# A lower bound for every wave function made of electron pairs in fixed orbitals: 6 electrons in 6 orbitals of the molecule C[SiH]1C=C1 with its Si–H8 bond stretched to 3.65 Å

The molecule C₃H₆Si (SMILES C[SiH]1C=C1, with its heavy atoms numbered from the left), with its Si–H8 bond stretched from 1.46 to 3.65 Å. Bond lengths in Å: C1–Si 1.89; Si–C4 1.86. We keep 6 electrons in 6 localized RHF/6-31G orbitals, and freeze the other 32. Filled in the mean field: 1 = σ(C1–Si), 2 = σ(Si–C4), 3 = σ(Si–H8). Empty: 4 = σ*(C1–Si–H8), 5 = σ*(Si–C4), 6 = σ*(C1–Si). Only h_pp and the Coulomb and exchange integrals are kept, as no others matter below.

H = Σ h_pq E_pq + ½ Σ (pq|rs) (E_pq E_rs − δ_qr E_ps), where E_pq = a†_p↑ a_q↑ + a†_p↓ a_q↓. It is defined by these rounded integrals, in units of 5 millihartree, with h_pq = h_qp and (pq|rs) = (qp|rs) = (rs|pq). Any others are zero.
h11 = −420, h22 = −399, h33 = −269, h44 = −292, h55 = −284, h66 = −273
(11|11) = 111, (11|22) = 52, (11|33) = 39, (11|44) = 67, (11|55) = 60, (11|66) = 76, (22|22) = 111, (22|33) = 36, (22|44) = 48, (22|55) = 88, (22|66) = 58, (33|33) = 71, (33|44) = 56, (33|55) = 40, (33|66) = 44, (44|44) = 63, (44|55) = 53, (44|66) = 59, (55|55) = 81, (55|66) = 61, (66|66) = 69
(12|12) = 1, (13|13) = 2, (14|14) = 13, (15|15) = 4, (16|16) = 12, (23|23) = 1, (24|24) = 3, (25|25) = 20, (26|26) = 3, (34|34) = 22, (35|35) = 3, (36|36) = 7, (45|45) = 6, (46|46) = 14, (56|56) = 4

Proved bounds are rounded outwards, the gaps between them come from the printed numbers, and a number after “at most” is rounded up. Means, estimates and other approximate numbers below are rounded one at a time, so a list of them can miss its exact total in the last digit, and one that shows as zero may just be small.

Let E be the lowest energy of 6 electrons among states in which each of these orbitals is either empty or doubly occupied (seniority zero). They include perfect pairing, the antisymmetrized geminal power and pair coupled cluster in these orbitals, so a lower bound on E limits the expectation value of H in any of those wave functions.

## Pairs as hard-core bosons

Let b_p = a_p↓ a_p↑ and N_p = b_p†b_p, which is 0 or 1. The b of different orbitals commute, and b_p b_p† = 1 − N_p. On these states
H = Σ_p (2 h_pp + (pp|pp)) N_p + Σ_{p<q} (4 (pp|qq) − 2 K_pq) N_p N_q + Σ_{p<q} K_pq (b_p†b_q + b_q†b_p),
with K_pq = (pq|pq). Count departures from the mean-field state Φ by x_i = 1 − N_i for its filled orbitals and x_a = N_a for its empty ones. Then the first two sums are
D = −1383 + 371 x1 + 339 x2 + 173 x3 + 87 x4 + 211 x5 + 191 x6 + 206 x1x2 + 152 x1x3 − 242 x1x4 − 232 x1x5 − 280 x1x6 + 142 x2x3 − 186 x2x4 − 312 x2x5 − 226 x2x6 − 180 x3x4 − 154 x3x5 − 162 x3x6 + 200 x4x5 + 208 x4x6 + 236 x5x6

## A trial state

Moving a pair from i to a raises D by some Δ. If that were the only excitation, it would have the amplitude −t, with t = K/(Δ/2 + √(Δ²/4 + K²)), and would lower the energy by K t. These are the main ones.

| i → a | K | Δ | t | K t |
| --- | --- | --- | --- | --- |
| 1 → 4 | 13 | 216 | 0.060 | 0.78 |
| 1 → 5 | 4 | 350 | 0.0114 | 0.05 |
| 1 → 6 | 12 | 282 | 0.0425 | 0.51 |
| 2 → 4 | 3 | 240 | 0.012 | 0.04 |
| 2 → 5 | 20 | 238 | 0.0834 | 1.67 |
| 2 → 6 | 3 | 304 | 0.010 | 0.03 |
| 3 → 4 | 22 | 80 | 0.257 | 5.65 |
| 3 → 5 | 3 | 230 | 0.013 | 0.04 |
| 3 → 6 | 7 | 202 | 0.0346 | 0.24 |

Tuning the amplitudes numerically for the lowest energy gives
ψ = exp(−0.05 b4†b1 − 0.01 b5†b1 − 0.04 b6†b1 − 0.01 b4†b2 − 0.08 b5†b2 − 0.01 b6†b2 − 0.25 b4†b3 − 0.01 b5†b3 − 0.02 b6†b3) Φ.
Summing exactly over its 20 configurations gives ⟨x⟩ ≈ (0.004, 0.007, 0.059, 0.061, 0.007, 0.002). D has the mean −1375.649 and the hops −15.916, both rounded up, so E ≤ −1391.56.

## A nearly linear bound on D

The squares will need a positive multiple of each x, so first get rid of most of D's products. They are large, but they are nearly those of the square of the total charge. With y_i = −x_i and y_a = x_a, the sum Σ y is zero, so we may subtract (Σ λ_p y_p)(Σ y). That takes λ_p + λ_q from the coefficient of each y_p y_q, and λ_p from that of x_p, as x² = x. If every y_p y_q had the same coefficient, taking each λ to be half of it would remove them all. In general we tune the λ numerically for the best final bound, together with the bounds on the products that remain. That tuning allows the square of any combination of the b, or of the b†, and not only the simpler squares in the next section. Tuning the λ, with general squares and nothing rounded, reaches a lower bound of about −1391.87 (computed, not proved). With
λ = (114, 102, 38, 84, 116, 124),
D = −1383 + 257 x1 + 237 x2 + 135 x3 + 3 x4 + 95 x5 + 67 x6 − 10 x1x2 − 44 x1x4 − 2 x1x5 − 42 x1x6 + 2 x2x3 − 94 x2x5 − 58 x3x4 − 4 x5x6
Drop the positive products. Bound each negative one by its own x, using x_p (1 − x_q) ≥ 0:
−10 x1x2 ≥ −10 x1, −44 x1x4 ≥ −44 x1, −2 x1x5 ≥ −2 x1, −42 x1x6 ≥ −42 x6, −94 x2x5 ≥ −56 x2 − 38 x5, −58 x3x4 ≥ −58 x3, −4 x5x6 ≥ −4 x6
That leaves
D ≥ −1383 + 201 x1 + 181 x2 + 77 x3 + 3 x4 + 57 x5 + 21 x6

## Squares that vanish to first order

To first order in its amplitudes, a state like ψ is annihilated by B_i = b_i† + Σ_a t_ia b_a† and by B_a = b_a + Σ_i t_ia b_i. Subtract Σ z_p B_p†B_p from H. That removes the hop between i and a exactly if t_ia = K_ia/(z_i + z_a). The squares of the B also contain z_p x_p + r_p (1 − x_p), where r_p = Σ_q z_q t_pq², which we round up, and the r are what lowers the bound. A hop c between two filled or two empty orbitals becomes a square when |c| (x_p + x_q) is added, so that is taken from the x too. The z should be as large as all this allows. Subtracting μ Σ y trades the filled orbitals' coefficients against the empty ones'. The numerically tuned value μ = −45 leaves room for
z = (154.5, 135.3, 34.3, 34.4, 94, 50.7)
B1 = b1† + (13/188.9) b4† + (4/248.5) b5† + (12/205.2) b6†
B2 = b2† + (3/169.7) b4† + (20/229.3) b5† + (3/186) b6†
B3 = b3† + (22/68.7) b4† + (3/128.3) b5† + (7/85) b6†
B4 = b4 + (13/188.9) b1 + (3/169.7) b2 + (22/68.7) b3
B5 = b5 + (4/248.5) b1 + (20/229.3) b2 + (3/128.3) b3
B6 = b6 + (12/205.2) b1 + (3/186) b2 + (7/85) b3

The squares' cross terms also change the hops between two filled or two empty orbitals, to c = K_pq − Σ_s z_s t_ps t_qs. The table below adds up their unrounded sizes for each orbital, and rounds up. The c are about
0.78 for 1–2, 0.96 for 1–3, 0.55 for 2–3, 5.36 for 4–5, 12.44 for 4–6, 3.60 for 5–6

| orbital | coefficient of x, with μ | z | r | sizes of its leftover hops | what is left |
| --- | --- | --- | --- | --- | --- |
| 1 | 156 | 154.5 | 0.361 | 1.75 | 0.111 |
| 2 | 136 | 135.3 | 0.74 | 1.33 | 0.11 |
| 3 | 32 | 34.3 | 3.923 | 1.51 | 0.113 |
| 4 | 48 | 34.4 | 4.292 | 17.8 | 0.092 |
| 5 | 102 | 94 | 1.089 | 8.97 | 0.119 |
| 6 | 66 | 50.7 | 0.797 | 16.04 | 0.057 |

No leftover is negative. Hence E ≥ −1383 − 0.361 − 0.74 − 3.923 − 4.292 − 1.089 − 0.797 = −1394.202.

The lower bound is at most 2.65 below the upper bound. Evaluating each nonnegative part in ψ shows where that slack lies.

| part | slack |
| --- | --- |
| the squares for the filled orbitals | 0.45 |
| the squares for the empty orbitals | 0.44 |
| the squares for the leftover hops | 1.53 |
| the products that were dropped or bounded | 0.19 |
| the leftover terms in x, and rounding | 0.02 |
| rounding of the total and of the rows above | 0.02 |

## Putting the other hops to work

A hop K between two filled or two empty orbitals was paid for by the plain square of b_p + b_q or its adjoint, which doesn't vanish on ψ. Use the square of B_p + B_q instead. It pays for part of the main hops as well, and should win back up to about K Σ_s (t_ps + t_qs)².

| hop | K | estimated gain |
| --- | --- | --- |
| 1–2 | 1 | 0.02 |
| 1–3 | 2 | 0.35 |
| 2–3 | 1 | 0.14 |
| 4–5 | 6 | 0.82 |
| 4–6 | 14 | 2.51 |
| 5–6 | 4 | 0.11 |

Do this for 1–3, 2–3, 4–5 and 4–6, and skip any hop whose estimate is under 5% of the largest. So subtract Σ Z_pq B_p†B_q, where the matrix Z has z on its diagonal and these K off it, and is positive definite. The amplitudes must now solve Σ_j Z_ij t_ja + Σ_b t_ib Z_ba = K_ia, and r_p = Σ t_pq Z_qs t_sp. With μ = −37, take
z = (162.6, 143.4, 41.6, 41.9, 90.9, 53.8)
B1 = b1† + 0.0571 b4† + 0.0143 b5† + 0.0514 b6†
B2 = b2† + 0.011 b4† + 0.085 b5† + 0.0143 b6†
B3 = b3† + 0.2554 b4† + 0.0102 b5† + 0.0347 b6†
B4 = b4 + 0.0571 b1 + 0.011 b2 + 0.2554 b3
B5 = b5 + 0.0143 b1 + 0.085 b2 + 0.0102 b3
B6 = b6 + 0.0514 b1 + 0.0143 b2 + 0.0347 b3

The squares' cross terms also change the hops between two filled or two empty orbitals, to c = K_pq − Z_pq − Σ t_ps Z_su t_uq. The table below adds up their unrounded sizes for each orbital, and rounds up. The c are about
0.77 for 1–2, −0.96 for 1–3, −0.41 for 2–3, −0.41 for 4–5, −0.90 for 4–6, 3.69 for 5–6

| orbital | coefficient of x, with μ | z | r | sizes of its leftover hops | what is left |
| --- | --- | --- | --- | --- | --- |
| 1 | 164 | 162.6 | 0.39 | 1.74 | 0.05 |
| 2 | 144 | 143.4 | 0.689 | 1.19 | 0.099 |
| 3 | 40 | 41.6 | 3.087 | 1.37 | 0.117 |
| 4 | 40 | 41.9 | 3.325 | 1.31 | 0.115 |
| 5 | 94 | 90.9 | 1.076 | 4.1 | 0.076 |
| 6 | 58 | 53.8 | 0.518 | 4.59 | 0.128 |

No leftover is negative. Rounding the amplitudes leaves hops between filled and empty orbitals whose sizes add up to at most 0.056. Hence E ≥ −1383 − 0.39 − 0.689 − 3.087 − 3.325 − 1.076 − 0.518 − 0.056 = −1392.141.

The lower bound is at most 0.59 below the upper bound. Evaluating each nonnegative part in ψ shows where that slack lies.

| part | slack |
| --- | --- |
| the squares for the filled orbitals | 0.06 |
| the squares for the empty orbitals | 0.06 |
| the squares for the leftover hops | 0.18 |
| the products that were dropped or bounded | 0.19 |
| the leftover terms in x, and rounding | 0.07 |
| rounding of the total and of the rows above | 0.03 |

## Testing a natural-orbital functional

Piris's functional PNOF7 prescribes the means of x_p x_q and b_p†b_q directly, without a wave function. Pair the orbitals as 2–5 and 3–4, and let φ_p = √(⟨x_p⟩(1 − ⟨x_p⟩)). The two orbitals of a pair are excited together, with ⟨b_i†b_a⟩ = −φ_i. Orbitals of different pairs are excited independently, and yet have ⟨b_p†b_q⟩ = −φ_p φ_q. With ⟨x⟩ = 0.009 and 0.068 for the pairs, which is near its minimum, and 0 for any other orbital, its energy is about −1390.89. That is above the proved bound, so this test doesn't rule these means out. We paired only orbitals whose t in the first table is over 0.05, and more pairs could lower that energy.

## Result

So, rounding outwards, −1392.15 ≤ E ≤ −1391.56 is proved for this Hamiltonian. The window is 0.59 wide (about 2.9 millihartree), against the 8.56 by which the upper bound lies below the mean-field determinant. Diagonalizing in floating point gives E ≈ −1391.58, which isn't part of the proof.

# The same method for one C–C σ bond and two C–N π bonds of malononitrile

Malononitrile (C₃H₂N₂, SMILES N#CCC#N, with its heavy atoms numbered from the left). Its heavy atoms lie in the xz plane. Bond lengths in Å: N1–C2 1.14; C2–C3 1.45. We keep 6 electrons in 6 localized RHF/6-31G orbitals, and freeze the other 28. Filled in the mean field: 1 = σ(C2–C3), 2 = π(N1–C2), 3 = πy(N1–C2). Empty: 4 = π*(N1–C2), 5 = πy*(N1–C2), 6 = σ*(C2–C3). Only h_pp and the Coulomb and exchange integrals are kept, as no others matter below.

H = Σ h_pq E_pq + ½ Σ (pq|rs) (E_pq E_rs − δ_qr E_ps), where E_pq = a†_p↑ a_q↑ + a†_p↓ a_q↓. It is defined by these rounded integrals, in millihartree, with h_pq = h_qp and (pq|rs) = (qp|rs) = (rs|pq). Any others are zero.
h11 = −3093, h22 = −2724, h33 = −2719, h44 = −2401, h55 = −2396, h66 = −1972
(11|11) = 707, (11|22) = 381, (11|33) = 378, (11|44) = 424, (11|55) = 426, (11|66) = 660, (22|22) = 523, (22|33) = 481, (22|44) = 532, (22|55) = 491, (22|66) = 368, (33|33) = 524, (33|44) = 493, (33|55) = 530, (33|66) = 365, (44|44) = 565, (44|55) = 519, (44|66) = 409, (55|55) = 561, (55|66) = 412, (66|66) = 670
(12|12) = 22, (13|13) = 21, (14|14) = 33, (15|15) = 32, (16|16) = 153, (23|23) = 21, (24|24) = 160, (25|25) = 16, (26|26) = 14, (34|34) = 16, (35|35) = 159, (36|36) = 13, (45|45) = 22, (46|46) = 25, (56|56) = 26

Let E be the lowest energy of 6 electrons among states in which each of these orbitals is either empty or doubly occupied (seniority zero).

## Pairs as hard-core bosons

On these states
H = Σ_p (2 h_pp + (pp|pp)) N_p + Σ_{p<q} (4 (pp|qq) − 2 K_pq) N_p N_q + Σ_{p<q} K_pq (b_p†b_q + b_q†b_p),
with K_pq = (pq|pq). Count departures from the mean-field state Φ by x_i = 1 − N_i for its filled orbitals and x_a = N_a for its empty ones. Then the first two sums are
D = −10486 + 2529 x1 + 1563 x2 + 1562 x3 + 1141 x4 + 1143 x5 + 1938 x6 + 1480 x1x2 + 1470 x1x3 − 1630 x1x4 − 1640 x1x5 − 2334 x1x6 + 1882 x2x3 − 1808 x2x4 − 1932 x2x5 − 1444 x2x6 − 1940 x3x4 − 1802 x3x5 − 1434 x3x6 + 2032 x4x5 + 1586 x4x6 + 1596 x5x6

## A trial state

| i → a | K | Δ | t | K t |
| --- | --- | --- | --- | --- |
| 1 → 4 | 33 | 2040 | 0.016 | 0.5 |
| 1 → 5 | 32 | 2032 | 0.016 | 0.5 |
| 1 → 6 | 153 | 2133 | 0.071 | 10.9 |
| 2 → 4 | 160 | 896 | 0.173 | 27.7 |
| 2 → 5 | 16 | 774 | 0.021 | 0.3 |
| 2 → 6 | 14 | 2057 | 0.007 | 0.1 |
| 3 → 4 | 16 | 763 | 0.021 | 0.3 |
| 3 → 5 | 159 | 903 | 0.171 | 27.2 |
| 3 → 6 | 13 | 2066 | 0.006 | 0.1 |

Tuning the amplitudes numerically for the lowest energy gives
ψ = exp(−0.01 b4†b1 − 0.01 b5†b1 − 0.07 b6†b1 − 0.17 b4†b2 − 0.01 b5†b2 − 0.01 b4†b3 − 0.17 b5†b3) Φ.
Summing exactly over its 16 configurations gives ⟨x⟩ ≈ (0.005, 0.028, 0.028, 0.028, 0.028, 0.005). D has the mean −10424.5039 and the hops −128.0963, both rounded up, so E ≤ −10552.6.

## A nearly linear bound on D

With y_i = −x_i and y_a = x_a, the sum Σ y is zero, so we may subtract (Σ λ_p y_p)(Σ y). Tuning the λ, with general squares and nothing rounded, reaches a lower bound of about −10553.8 (computed, not proved). With
λ = (565, 915, 925, 1015, 1017, 571),
D = −10486 + 1964 x1 + 648 x2 + 637 x3 + 126 x4 + 126 x5 + 1367 x6 − 20 x1x3 − 50 x1x4 − 58 x1x5 − 1198 x1x6 + 42 x2x3 + 122 x2x4 + 42 x2x6 + 140 x3x5 + 62 x3x6 + 8 x5x6
Keep each positive product k_ia x_i x_a whose filled and empty orbitals are joined by a hop, and drop the other positive products. Bound each negative one by its own x, using x_p (1 − x_q) ≥ 0:
−20 x1x3 ≥ −20 x1, −50 x1x4 ≥ −50 x1, −58 x1x5 ≥ −58 x1, −1198 x1x6 ≥ −1198 x6
That leaves
D ≥ −10486 + 1836 x1 + 648 x2 + 637 x3 + 126 x4 + 126 x5 + 169 x6 + 122 x2x4 + 42 x2x6 + 140 x3x5 + 62 x3x6

## Squares that vanish to first order

Subtract Σ z_p B_p†B_p from H. Subtract the square of b_i†b_a + t_ia too, with the weight k_ia, which uses up a kept product and costs k_ia t_ia². That removes the hop between i and a exactly if t_ia = K_ia/(z_i + z_a + k_ia). The numerically tuned value μ = −257 leaves room for
z = (1541, 365, 355, 356, 354, 391)
B1 = b1† + (33/1897) b4† + (32/1895) b5† + (153/1932) b6†
B2 = b2† + (160/843) b4† + (16/719) b5† + (14/798) b6†
B3 = b3† + (16/711) b4† + (159/849) b5† + (13/808) b6†
B4 = b4 + (33/1897) b1 + (160/843) b2 + (16/711) b3
B5 = b5 + (32/1895) b1 + (16/719) b2 + (159/849) b3
B6 = b6 + (153/1932) b1 + (14/798) b2 + (13/808) b3

The squares' cross terms also change the hops between two filled or two empty orbitals, to c = K_pq − Σ_s z_s t_ps t_qs. The table below adds up their unrounded sizes for each orbital, and rounds up. The c are about
20.1 for 1–2, 19.2 for 1–3, 17.9 for 2–3, 18.5 for 4–5, 21.5 for 4–6, 22.7 for 5–6

| orbital | coefficient of x, with μ | z | r | sizes of its leftover hops | what is left |
| --- | --- | --- | --- | --- | --- |
| 1 | 1579 | 1541 | 2.67 | 39.4 | 1.27 |
| 2 | 391 | 365 | 13.12 | 38.1 | 1.02 |
| 3 | 380 | 355 | 12.7 | 37.2 | 0.5 |
| 4 | 383 | 356 | 13.8 | 40.1 | 0.7 |
| 5 | 383 | 354 | 13.08 | 41.3 | 0.78 |
| 6 | 426 | 391 | 9.87 | 44.3 | 0.57 |

No leftover is negative. The terms k t² add up to at most 9.34. Hence E ≥ −10486 − 2.67 − 13.12 − 12.7 − 13.8 − 13.08 − 9.87 − 9.34 = −10560.58.

The lower bound is at most 8.0 below the upper bound.

| part | slack |
| --- | --- |
| the squares for the filled orbitals | 0.9 |
| the squares for the empty orbitals | 0.7 |
| the squares for the leftover hops | 5.3 |
| the squares of the b_i†b_a + t | 0.4 |
| the products that were dropped or bounded | 0.7 |
| the leftover terms in x, and rounding | 0.1 |
| rounding of the total and of the rows above | −0.1 |

## Putting the other hops to work

A hop K between two filled or two empty orbitals was paid for by the plain square of b_p + b_q or its adjoint, which doesn't vanish on ψ. Use the square of B_p + B_q instead.

| hop | K | estimated gain |
| --- | --- | --- |
| 1–2 | 22 | 1.2 |
| 1–3 | 21 | 1.1 |
| 2–3 | 21 | 1.9 |
| 4–5 | 22 | 2.0 |
| 4–6 | 25 | 1.3 |
| 5–6 | 26 | 1.4 |

Do this for 1–2, 1–3, 2–3, 4–5, 4–6 and 5–6. So subtract Σ Z_pq B_p†B_q, where the matrix Z has z on its diagonal and these K off it, and is positive definite. The amplitudes must now solve Σ_j Z_ij t_ja + Σ_b t_ib Z_ba + k_ia t_ia = K_ia, and r_p = Σ t_pq Z_qs t_sp. With μ = −255, take
z = (1580, 400, 389, 388, 387, 427)
B1 = b1† + 0.0136 b4† + 0.0132 b5† + 0.0757 b6†
B2 = b2† + 0.1748 b4† + 0.0102 b5† + 0.0087 b6†
B3 = b3† + 0.0104 b4† + 0.1726 b5† + 0.0074 b6†
B4 = b4 + 0.0136 b1 + 0.1748 b2 + 0.0104 b3
B5 = b5 + 0.0132 b1 + 0.0102 b2 + 0.1726 b3
B6 = b6 + 0.0757 b1 + 0.0087 b2 + 0.0074 b3

The squares' cross terms also change the hops between two filled or two empty orbitals, to c = K_pq − Z_pq − Σ t_ps Z_su t_uq. The table below adds up their unrounded sizes for each orbital, and rounds up. The c are about
−1.7 for 1–2, −1.6 for 1–3, −2.2 for 2–3, −2.4 for 4–5, −2.6 for 4–6, −2.4 for 5–6

| orbital | coefficient of x, with μ | z | r | sizes of its leftover hops | what is left |
| --- | --- | --- | --- | --- | --- |
| 1 | 1581 | 1580 | 2.7 | 3.3 | 0.4 |
| 2 | 393 | 400 | 12.09 | 3.9 | 1.19 |
| 3 | 382 | 389 | 11.75 | 3.8 | 0.95 |
| 4 | 381 | 388 | 12.75 | 5.1 | 0.65 |
| 5 | 381 | 387 | 12.09 | 4.9 | 1.19 |
| 6 | 424 | 427 | 9.17 | 5.1 | 1.07 |

No leftover is negative. Rounding the amplitudes leaves hops between filled and empty orbitals whose sizes add up to at most 0.25. The terms k t² add up to at most 7.91. Hence E ≥ −10486 − 2.7 − 12.09 − 11.75 − 12.75 − 12.09 − 9.17 − 0.25 − 7.91 = −10554.71.

The lower bound is at most 2.2 below the upper bound.

| part | slack |
| --- | --- |
| the squares for the filled orbitals | 0.2 |
| the squares for the empty orbitals | 0.1 |
| the squares for the leftover hops | 0.5 |
| the squares of the b_i†b_a + t | 0.2 |
| the products that were dropped or bounded | 0.7 |
| the leftover terms in x, and rounding | 0.4 |
| rounding of the total and of the rows above | 0.1 |

## Testing a natural-orbital functional

Piris's functional PNOF7 prescribes the means of x_p x_q and b_p†b_q directly, without a wave function. Pair the orbitals as 1–6, 2–4 and 3–5, and let φ_p = √(⟨x_p⟩(1 − ⟨x_p⟩)). With ⟨x⟩ = 0.008, 0.037 and 0.036 for the pairs, which is near its minimum, and 0 for any other orbital, its energy is about −10561.6. That is below the bound, so no paired state has these means, and some part of the proof must be negative for them.

| part | value for PNOF7 |
| --- | --- |
| the squares for the filled orbitals | −5.1 |
| the squares for the empty orbitals | −5.0 |
| the squares for the leftover hops | 1.3 |
| the squares of the b_i†b_a + t | 0.4 |
| the products that were dropped or bounded | 1.0 |
| the leftover terms in x, and rounding | 0.5 |

## Result

So, rounding outwards, −10554.8 ≤ E ≤ −10552.6 is proved for this Hamiltonian. The window is 2.2 millihartree wide, against the 66.6 by which the upper bound lies below the mean-field determinant. Diagonalizing in floating point gives E ≈ −10552.7, which isn't part of the proof.